The ⁵T terms of i²² with Coulomb repulsion on a sphere: a test of Hund's second rule by pair counting

22 electrons occupy the 26 states of one l = 6 shell, without spin–orbit coupling. With n_λ the number of pairs of orbital angular momentum λ,
H = 100 n₀ + 28 n₁ + 29 n₂ + 6 n₃ + 8 n₄ − 6 n₅ − 2 n₆ − 12 n₇ − 6 n₈ − 14 n₉ − 4 n₁₀ − 11 n₁₁ + 22 n₁₂,
scaled and rounded from Coulomb repulsion on a sphere's surface, less its monopole part. Bound E, the lowest of the two ⁵T terms, and compare it with the term that Hund's rules pick.

Bounds are rounded outwards (lower ones down, upper ones up), and the certificate's collected terms down. Gaps and percentages come from the printed numbers.

Hund's term ⁵X occurs once and contains the determinant with m = 6, …, −6 up and m = 6, 5, 4, 3, 2, 1, 0, −1, −2 down. That has n₀ = 9/13, n₁ = 81/13, n₂ = 45/13, n₃ = 189/13, n₄ = 81/13, n₅ = 297/13, n₆ = 9, n₇ ≈ 31.71, n₈ = 153/13, n₉ ≈ 41.17, n₁₀ = 189/13, n₁₁ ≈ 51.51 and n₁₂ = 225/13, so, from the unrounded numbers, E(⁵X) ≈ −945.37.

Minimizing ⟨H⟩ over mean n_λ ≥ 0, under conditions that every state obeys, bounds E from below. Of the 231 pairs, spin 2 makes Y = n₁ + n₃ + n₅ + n₇ + n₉ + n₁₁ = S(S + 1)/2 + 3·22·20/8 = 168 triplets. L = 14 fixes X = 2 n₁ + 6 n₂ + 12 n₃ + 20 n₄ + 30 n₅ + 42 n₆ + 56 n₇ + 72 n₈ + 90 n₉ + 110 n₁₀ + 132 n₁₁ + 156 n₁₂ at 210 + 22·20·42 = 18690. So E ≥ −2673.2, at n₇ = 483/17, n₈ = 63 and n₉ ≈ 139.59. The squares of the charge and spin multipoles of rank k ≤ 12 can't be negative: G_k = 22 + 2 Σ R_k n_λ ≥ 0 and G′_k = 66 + 2 (Σ_(λ odd) − 3 Σ_(λ even)) R_k n_λ ≥ 0, with the 6j symbol R_k = 13(−1)^λ{6 6 λ; 6 6 k}. The four holes form pairs too. In a channel of w = 2λ + 1 (singlet) or 3(2λ + 1) (triplet) states, reordering the operators counts h_λ = n_λ + w(1 − 2·22/26) ≥ 0 of them, so n₀ ≥ 9/13, n₁ ≥ 81/13, n₂ ≥ 45/13, n₃ ≥ 189/13, n₄ ≥ 81/13, n₅ ≥ 297/13, n₆ ≥ 9, n₇ ≥ 405/13, n₈ ≥ 153/13, n₉ ≥ 513/13, n₁₀ ≥ 189/13, n₁₁ ≥ 621/13 and n₁₂ ≥ 225/13. With v particles unpaired (the seniority), the quasi-spin Casimir gives n₀ = (22 − v)(6 − v)/52. Only v = 4 occurs here, so n₀ = 9/13.

Each step imposes the violated condition that raises the bound most. Only the closest runners-up are named, and bounds come from the unrounded minima.
1. G₂ = 22 + (770 n₀ + 715 n₁ + 609 n₂ + 460 n₃ + 280 n₄ + 85 n₅ − 105 n₆ − 266 n₇ − 370 n₈ − 385 n₉ − 275 n₁₀ + 484 n₁₂)/385 is −198 there. Imposing G₂ ≥ 0 gives E ≥ −1773.4, at n₅ ≈ 44.36, n₆ = 63, n₇ ≈ 21.15 and n₁₁ ≈ 102.49. In its place, n₁₂ ≥ 225/13 would give −2103.1, n₁₁ ≥ 621/13 would give −2411.9 and G′₉ (which was −110) would give −2413.4.
2. G₄ = 22 + (47124 n₀ + 35904 n₁ + 17136 n₂ − 2907 n₃ − 17297 n₄ − 20880 n₅ − 12600 n₆ + 3066 n₇ + 16542 n₈ + 16632 n₉ − 1584 n₁₀ − 22869 n₁₁ + 9801 n₁₂)/23562 is −148 there. Imposing G₄ ≥ 0 gives E ≥ −1350.5, at n₃ ≈ 56.64, n₅ ≈ 0.0144, n₈ = 63, n₉ ≈ 29.13 and n₁₁ ≈ 82.21. In its place, n₁₂ ≥ 225/13 would give −1431.2, G′₁₁ (which was −48) would give −1578.2 and n₁ ≥ 81/13 would give −1624.3.
3. G₆ = 22 + (14212 n₀ + 7106 n₁ − 1938 n₂ − 6460 n₃ − 3800 n₄ + 2451 n₅ + 5253 n₆ + 1086 n₇ − 4710 n₈ − 2365 n₉ + 5797 n₁₀ − 2904 n₁₁ + 484 n₁₂)/7106 is −115 there. Imposing G₆ ≥ 0 gives E ≥ −1109.9, at n₁ ≈ 9.99, n₃ ≈ 42.58, n₆ ≈ 23.79, n₉ ≈ 56.92, n₁₀ ≈ 39.21 and n₁₁ ≈ 58.51. In its place, n₁₂ ≥ 225/13 would give −1172.1.
4. Imposing n₀ ≥ 9/13 gives E ≥ −1070.2, at n₀ = 9/13, n₁ ≈ 9.30, n₃ ≈ 42.28, n₆ ≈ 24.23, n₉ ≈ 57.37, n₁₀ ≈ 38.07 and n₁₁ ≈ 59.05. In its place, G₁₂ (which was −27) would give −1077.2.
5. G₁₂ ≈ 22 + 2 n₀ − 1.7143 n₁ + 1.2571 n₂ − 0.7857 n₃ + 0.416 n₄ − 0.1849 n₅ + 0.0681 n₆ − 0.0204 n₇ + 0.0049 n₈ − 0.0009 n₉ + 0.0001 n₁₀ − 1×10⁻⁵ n₁₁ + 4×10⁻⁷ n₁₂ is −24.2 there. Imposing G₁₂ ≥ 0 gives E ≥ −1042.6, at n₀ = 9/13, n₁ ≈ 10.05, n₂ ≈ 5.26, n₃ ≈ 20.51, n₆ ≈ 50.09, n₉ ≈ 69.96, n₁₁ ≈ 67.47 and n₁₂ ≈ 6.96. In its place, G′₆ (which was −157) would give −1043.8.
6. G₈ = 22 + (49742 n₀ + 7106 n₁ − 23902 n₂ − 9367 n₃ + 17461 n₄ + 8835 n₅ − 16485 n₆ − 3801 n₇ + 18657 n₈ − 15191 n₉ + 6193 n₁₀ − 1331 n₁₁ + 121 n₁₂)/24871 is −66.0 there. Imposing G₈ ≥ 0 gives E ≥ −998.5, at n₀ = 9/13, n₃ ≈ 18.60, n₅ ≈ 51.75, n₆ ≈ 11.55, n₈ ≈ 13.86, n₉ ≈ 63.47, n₁₀ ≈ 11.91, n₁₁ ≈ 34.18 and n₁₂ ≈ 24.98. In its place, G′₆ (which was −106) would give −1007.6.
7. Imposing n₁₁ ≥ 621/13 gives E ≥ −996.6, at n₀ = 9/13, n₁ ≈ 4.23, n₃ ≈ 14.15, n₅ ≈ 31.21, n₆ ≈ 19.20, n₇ ≈ 29.65, n₈ ≈ 19.17, n₉ ≈ 40.99, n₁₁ = 621/13 and n₁₂ ≈ 23.94. In its place, n₁ ≥ 81/13 would give −996.8.
8. Imposing n₂ ≥ 45/13 gives E ≥ −996.2, at n₀ = 9/13, n₁ ≈ 5.31, n₂ = 45/13, n₃ ≈ 14.99, n₅ ≈ 42.05, n₆ ≈ 13.11, n₈ ≈ 16.64, n₉ ≈ 57.87, n₁₀ ≈ 12.71, n₁₁ = 621/13 and n₁₂ ≈ 16.38. In its place, n₁₀ ≥ 189/13 would give −996.3.
9. G₁₁ = 22 − (208012 n₀ − 118864 n₁ + 81719 n₃ − 100947 n₄ + 76912 n₅ − 42504 n₆ + 17710 n₇ − 5566 n₈ + 1288 n₉ − 208 n₁₀ + 21 n₁₁ − n₁₂)/104006 is −10.6 there. Imposing G₁₁ ≥ 0 gives E ≥ −995.6, at n₀ = 9/13, n₁ ≈ 6.34, n₂ = 45/13, n₃ ≈ 19.45, n₄ ≈ 9.51, n₅ ≈ 31.63, n₆ ≈ 4.85, n₈ ≈ 6.04, n₉ ≈ 62.81, n₁₀ ≈ 28.50, n₁₁ = 621/13 and n₁₂ ≈ 9.95. In its place, n₄ ≥ 81/13 would give −995.8.
10. Imposing n₁₂ ≥ 225/13 gives E ≥ −992.9, at n₀ = 9/13, n₁ ≈ 4.34, n₂ = 45/13, n₃ ≈ 24.03, n₆ ≈ 12.07, n₇ ≈ 72.74, n₈ ≈ 15.92, n₉ ≈ 8.88, n₁₀ ≈ 13.55, n₁₁ ≈ 58.00 and n₁₂ = 225/13. In its place, n₇ ≥ 405/13 would give −995.2.
11. Imposing n₄ ≥ 81/13 gives E ≥ −984.5, at n₀ = 9/13, n₁ ≈ 2.50, n₂ = 45/13, n₃ ≈ 25.36, n₄ = 81/13, n₆ ≈ 5.85, n₇ ≈ 72.03, n₈ ≈ 8.41, n₉ ≈ 15.61, n₁₀ ≈ 21.05, n₁₁ ≈ 52.50 and n₁₂ = 225/13. In its place, G′₄ (which was −16) would give −988.2.
12. Imposing n₁ ≥ 81/13 gives E ≥ −983.3, at n₀ = 9/13, n₁ = 81/13, n₂ = 45/13, n₃ ≈ 8.46, n₄ = 81/13, n₅ ≈ 41.94, n₆ ≈ 13.57, n₈ ≈ 13.77, n₉ ≈ 63.47, n₁₀ ≈ 7.97, n₁₁ ≈ 47.89 and n₁₂ = 225/13. In its place, n₈ ≥ 153/13 would give −983.9.
13. Imposing n₁₀ ≥ 189/13 gives E ≥ −969.6, at n₀ = 9/13, n₁ = 81/13, n₂ = 45/13, n₃ ≈ 13.07, n₄ = 81/13, n₅ ≈ 22.19, n₆ ≈ 1.30, n₇ ≈ 49.34, n₈ ≈ 19.47, n₉ ≈ 23.70, n₁₀ = 189/13, n₁₁ ≈ 53.47 and n₁₂ = 225/13. In its place, G′₃ (which was −36) would give −980.1.
14. G₁₀ = 22 + (624036 n₀ − 193154 n₁ − 222870 n₂ + 267444 n₃ − 20976 n₄ − 208449 n₅ + 254541 n₆ − 172270 n₇ + 77694 n₈ − 24081 n₉ + 4981 n₁₀ − 624 n₁₁ + 36 n₁₂)/312018 is −10.0 there. Imposing G₁₀ ≥ 0 gives E ≥ −964.7, at n₀ = 9/13, n₁ = 81/13, n₂ = 45/13, n₃ ≈ 11.01, n₄ = 81/13, n₅ ≈ 33.02, n₆ ≈ 10.02, n₇ ≈ 20.21, n₈ ≈ 10.75, n₉ ≈ 49.75, n₁₀ = 189/13, n₁₁ = 621/13 and n₁₂ = 225/13. In its place, n₆ ≥ 9 would give −965.4.
15. Imposing n₈ ≥ 153/13 gives E ≥ −961.0, at n₀ = 9/13, n₁ = 81/13, n₂ = 45/13, n₃ ≈ 11.58, n₄ = 81/13, n₅ = 583/18, n₆ = 9, n₇ ≈ 20.92, n₈ = 153/13, n₉ ≈ 49.11, n₁₀ = 189/13, n₁₁ = 621/13 and n₁₂ = 225/13. In its place, n₃ ≥ 189/13 would give −963.9.
16. Imposing n₃ ≥ 189/13 gives E ≥ −960.3, at n₀ = 9/13, n₁ = 81/13, n₂ = 45/13, n₃ = 189/13, n₄ = 81/13, n₅ ≈ 17.09, n₆ = 9, n₇ ≈ 46.44, n₈ = 153/13, n₉ ≈ 31.63, n₁₀ = 189/13, n₁₁ ≈ 52.07 and n₁₂ = 225/13. In its place, G₇ (which was −20) would give −960.7.
17. Imposing n₅ ≥ 297/13 gives E ≥ −951.4, at n₀ = 9/13, n₁ = 81/13, n₂ = 45/13, n₃ = 189/13, n₄ = 81/13, n₅ = 297/13, n₆ ≈ 6.49, n₇ ≈ 35.96, n₈ ≈ 14.28, n₉ ≈ 38.41, n₁₀ = 189/13, n₁₁ ≈ 50.01 and n₁₂ = 225/13. In its place, G₅ (which was −17) would give −951.6.
18. Imposing n₆ ≥ 9 gives E ≥ −950.0, at n₀ = 9/13, n₁ = 81/13, n₂ = 45/13, n₃ = 189/13, n₄ = 81/13, n₅ = 297/13, n₆ = 9, n₇ ≈ 32.81, n₈ = 153/13, n₉ ≈ 42.31, n₁₀ = 189/13, n₁₁ ≈ 49.26 and n₁₂ = 225/13. In its place, G₅ (which was −1.9) would give −950.9.
Now all 37 hold. For a certificate, subtract the conditions with rounded multipliers, collect terms, and give all 231 pairs the lowest coefficient:
H ≥ H − 3.959 G₂ − 92.633 h₀ − 23.426 h₂ − 21.136 h₁₂ − 6.1287 h₄ − 28.679 h₁ − 1.8908 h₁₀ − 9.5299 h₃ − 1.797 h₅ − 0.59 h₆ + 7.4348 (Y − 168) + 0.022833 (X − 18690)
≥ −822.5746 − 0.5510 n₀ − 0.5510 n₁ − 0.5515 n₂ − 0.5514 n₃ − 0.5514 n₄ − 0.5513 n₅ − 0.5513 n₆ − 0.5513 n₇ − 0.5513 n₈ − 0.5513 n₉ − 0.5514 n₁₀ − 0.5513 n₁₁ − 0.5511 n₁₂
≥ −822.5746 − 231·0.5515 ≥ −950.0.

The best ⁵T vector in 5 determinants, with n_λ ≈ 0.69, 6.23, 3.46, 14.55, 6.23, 23.32, 9.00, 32.49, 11.77, 41.73, 14.54, 49.69, 17.31, gives E ≤ −945.3. Its excess of 4.7 over −950.0 comes from the certificate's terms (multiplier times value in the unrounded state), led by 3.959·0.926 for G₂ (78%) and 1.797·0.478 for h₅ (18%). The other 4% is rounding and smaller terms. The linear program (20 ms) leaves a gap of 4.1% of 114, the spread of the pair energies. For O cubic in the fermion operators, O†O + OO† ≥ 0 has no three-body part. These T1 and T2 conditions (0.3 s) raise the bound to −948.3 (gap 2.6%).
So −3.0 ≤ E − E(⁵X) ≤ 0.1, with the lower bound from the run with T1 and T2, whose own certificate isn't printed. That leaves their order unproved.

Lower and upper bounds on the lowest term of each of these types, measured from ⁵X:
term | how many | linear program | + T1, T2 | at most
⁵M | 3 | −1.9 | 1.4 | 7.8
⁵N | 4 | −2.4 | 0.6 | 12.1
⁵O | 2 | −2.9 | −0.2 | 7.7
⁵Q | 3 | −3.4 | −1.1 | 3.5
⁵R | 1 | −4.0 | −2.0 | 12.9
⁵T | 2 | −4.7 | −3.0 | 0.1
⁵U | 1 | −5.3 | −4.1 | −0.1
⁵V | 1 | −6.1 | −4.8 | 4.9